Choosing moments to bound the energy of quinazoline in the Hubbard model

The molecule is C₈H₆N₂, with the SMILES c1ccc2ncncc2c1. Its 10 heavy atoms, numbered in that order, have one π orbital each, and the 11 bonds are 1–2–…–10, 1–10 and 4–9. The Hamiltonian is H = −t Σ hᵢⱼ + Σ εᵢnᵢ + U Σ nᵢ↑nᵢ↓, where hᵢⱼ = Σσ (c†ᵢσ cⱼσ + h.c.) hops along a bond. Here t = 1 and U = 3, so energies are in units of t. The site energy εᵢ is −0.5 on nitrogens 5 and 7, and 0 elsewhere.

E₀ is the lowest energy of this finite lattice model with 10 π electrons. Which of 10 families of constraints raise a lower bound on it most?

Bounds are rounded outwards (lower ones down, upper ones up), and in the table of candidates, shares between 1.5% and 2% are rounded down. Unless stated otherwise, gaps and percentages come from the printed numbers.

The Hückel levels are −2.399, −1.750, −1.436, −1.078, −0.732, 0.495, 0.917, 1.229, 1.507 and 2.247, so 10 free electrons close a shell below a gap of 1.227, at a total of −14.79. With the interaction, the best determinant found, which breaks spin symmetry with |n↑ − n↓| up to 0.59, gives E₀ ≤ −7.5432, and a Lanczos vector of spin 0 over 63,504 determinants gives E₀ ≤ −8.7279. Their difference, 1.1847, serves as the correlation energy.

A ground state makes the matrix ⟨A†B⟩ positive semidefinite for A, B in any list of operators, and has ⟨A†(Σnᵢ − 10)⟩ = 0, so the least ⟨H⟩ under these conditions is a lower bound. The first list has 1, cᵢσ, nᵢ, nᵢ↑nᵢ↓, cᵢ↑cᵢ↓, the spins Sᵢ and their adjoints. Averaging over spin rotations leaves 335 unknown moments, and the bound is −14.6833. No state has the optimal moments found. They make atom 1 empty, single and double with probabilities p₀ = 0.000, p₁ = 1.000 and p₂ = 0.000, for which Cauchy–Schwarz limits √(⟨h₁₂⟩² + ⟨h₁,₁₀⟩²) to √(8p₁)(√p₀ + √p₂) = 0.00, yet they have √(1.206² + 1.449²) = 1.89.

At atom 4 the equations of motion are
  [c₄↑, H] = −c₃↑ − c₅↑ − c₉↑ + 3n₄↓c₄↑,
  [n₄↓c₄↑, H] = 3n₄↓c₄↑ − (n₄↓c₃↑ − S⁻₄c₃↓ + c†₃↓c₄↑c₄↓) − (n₄↓c₅↑ − S⁻₄c₅↓ + c†₅↓c₄↑c₄↓) − (n₄↓c₉↑ − S⁻₄c₉↓ + c†₉↓c₄↑c₄↓).
They suggest some of these 10 candidates, each taken together with adjoints, spin-rotated images and i ↔ j:
- Hubbard operators: nᵢ↓cᵢ↑ on the 10 atoms
- spin-flip hops: c†ᵢ↑cⱼ↓ on the 11 bonds
- singlet pairs: cᵢ↑cⱼ↓ − cᵢ↓cⱼ↑ on the 11 bonds
- spin-dressed electrons: Sᶻᵢcⱼ↑ + S⁻ᵢcⱼ↓ on the 11 bonds
- pair-dressed holes: c†ⱼ↓cᵢ↑cᵢ↓ on the 11 bonds
- exchange operators: Sᵢ·Sⱼ on the 11 bonds
- assisted hops: Σσ (nᵢ,−σ − ½)c†ᵢσ cⱼσ on the 11 bonds
- distant spin dressings: Sᶻᵢcₖ↑ + S⁻ᵢcₖ↓ on the 14 pairs i, k two bonds apart
- two-site density matrices: ρ ⪰ 0 on the 11 bonds
- three-site density matrices: ρ ⪰ 0 on the 14 connected triples

Each round tries every candidate left. The table gives the share of the remaining gap that it closes, and the best is kept. A row ends when its family is kept, and too large means over 3500 moments. Nothing tried in round 5 reaches 2%, so we stop there. Figures for sets whose bounds aren't printed use unrounded values.

candidate | round 1 | round 2 | round 3 | round 4 | round 5
Hubbard operators | 89%
spin-flip hops | 0.1% | 0% | 5% | 1% | 1.9%
singlet pairs | 45% | 0% | 0% | 0% | 1%
spin-dressed electrons | 0% | 53%
pair-dressed holes | 47% | 8% | 1.7% | too large | too large
exchange operators | 0% | 0% | 0% | 0% | 0%
assisted hops | 41% | 0% | 0% | 0% | too large
distant spin dressings | 0% | 21% | 34%
two-site density matrices | 31% | 0% | <0.1% | <0.1% | 0%
three-site density matrices | 71% | 16% | 13% | 2%

round | added | moments | largest block | seconds for the kept set | E₀ ≥ | gap/correlation energy
1 | Hubbard operators | 470 | 20 | 0.2 | −9.3910 | 56%
2 | spin-dressed electrons | 1028 | 42 | 0.8 | −9.0421 | 27%
3 | distant spin dressings | 2244 | 70 | 6.1 | −8.9363 | 18%
4 | three-site density matrices | 2986 | 70 | 15 | −8.9318 | 17%

The spin-dressed electrons work together with the Hubbard operators: they raise the bound by under 0.001 in round 1, but by 0.3489 in round 2. Once the Hubbard operators are in, the gain from three-site density matrices falls from 4.253 to 0.106. Leaving one family out of the final set multiplies its gap by 3.1 (Hubbard operators), 1.86 (spin-dressed electrons), 1.34 (distant spin dressings) and 1.02 (three-site density matrices).

Here are some uncertified moments of the optima found, beside the trial state's. Spin correlations are left out where the energy needn't fix them yet.

moment | round 1 | round 2 | round 4 | trial state
⟨n₁⟩ | 0.998 | 0.993 | 0.995 | 0.995
⟨n₂⟩ | 0.997 | 0.991 | 0.993 | 0.993
⟨n₃⟩ | 0.996 | 0.993 | 0.995 | 0.995
⟨n₄⟩ | 0.978 | 0.979 | 0.979 | 0.977
⟨n₅⟩ | 1.060 | 1.069 | 1.070 | 1.072
⟨n₁↑n₁↓⟩ | 0.119 | 0.128 | 0.133 | 0.142
⟨n₂↑n₂↓⟩ | 0.118 | 0.127 | 0.132 | 0.141
⟨n₃↑n₃↓⟩ | 0.110 | 0.123 | 0.131 | 0.140
⟨n₄↑n₄↓⟩ | 0.127 | 0.141 | 0.148 | 0.157
⟨n₅↑n₅↓⟩ | 0.146 | 0.166 | 0.173 | 0.182
⟨h₁₂⟩ | 1.112 | 1.080 | 1.060 | 1.052
⟨h₁,₁₀⟩ | 1.194 | 1.227 | 1.249 | 1.280
⟨h₂₃⟩ | 1.195 | 1.227 | 1.249 | 1.280
⟨h₃₄⟩ | 1.006 | 0.998 | 1.001 | 0.976
⟨h₄₅⟩ | 1.014 | 1.000 | 1.004 | 0.979
⟨S₁·S₂⟩ | – | −0.294 | −0.246 | −0.229
⟨S₁·S₁₀⟩ | – | −0.366 | −0.335 | −0.339
⟨S₂·S₃⟩ | – | −0.365 | −0.335 | −0.339
⟨S₃·S₄⟩ | – | −0.253 | −0.207 | −0.187

The mean occupations per one-electron orbital, each rounded on its own, are:

level | round 1 | round 2 | round 4 | trial state
−2.399 | 1.948 | 1.928 | 1.917 | 1.923
−1.750 | 1.906 | 1.896 | 1.895 | 1.891
−1.436 | 1.857 | 1.867 | 1.876 | 1.868
−1.078 | 1.798 | 1.827 | 1.845 | 1.863
−0.732 | 1.641 | 1.721 | 1.765 | 1.796
0.495 | 0.372 | 0.285 | 0.240 | 0.208
0.917 | 0.198 | 0.173 | 0.156 | 0.138
1.229 | 0.136 | 0.128 | 0.121 | 0.128
1.507 | 0.095 | 0.105 | 0.106 | 0.109
2.247 | 0.049 | 0.070 | 0.079 | 0.074

With the multipliers checked in interval arithmetic, the families kept give −8.9318 ≤ E₀ ≤ −8.7279. For other values of U, here is the bracket with the first list and Hubbard operators, and the share of it that one more family closes.

U | 1 | 2 | 4 | 8 | 16
E₀ ≤ | −12.424 | −10.400 | −7.404 | −4.580 | −2.853
E₀ ≥ | −12.530 | −10.766 | −8.310 | −5.683 | −3.617
spin-flip hops | 0% | 0% | 0% | 0% | 0%
singlet pairs | 0% | 0% | 0% | 0% | 0%
spin-dressed electrons | 52% | 54% | 51% | 51% | 54%
pair-dressed holes | 10% | 8% | 7% | 5% | 2%
exchange operators | 0% | 0% | 0% | 0% | 0%
assisted hops | 0% | 0% | 0% | 0% | 0%
distant spin dressings | 24% | 23% | 20% | 16% | 10%
two-site density matrices | 0% | 0% | 0% | 0% | 0%
three-site density matrices | 12% | 14% | 18% | 31% | 45%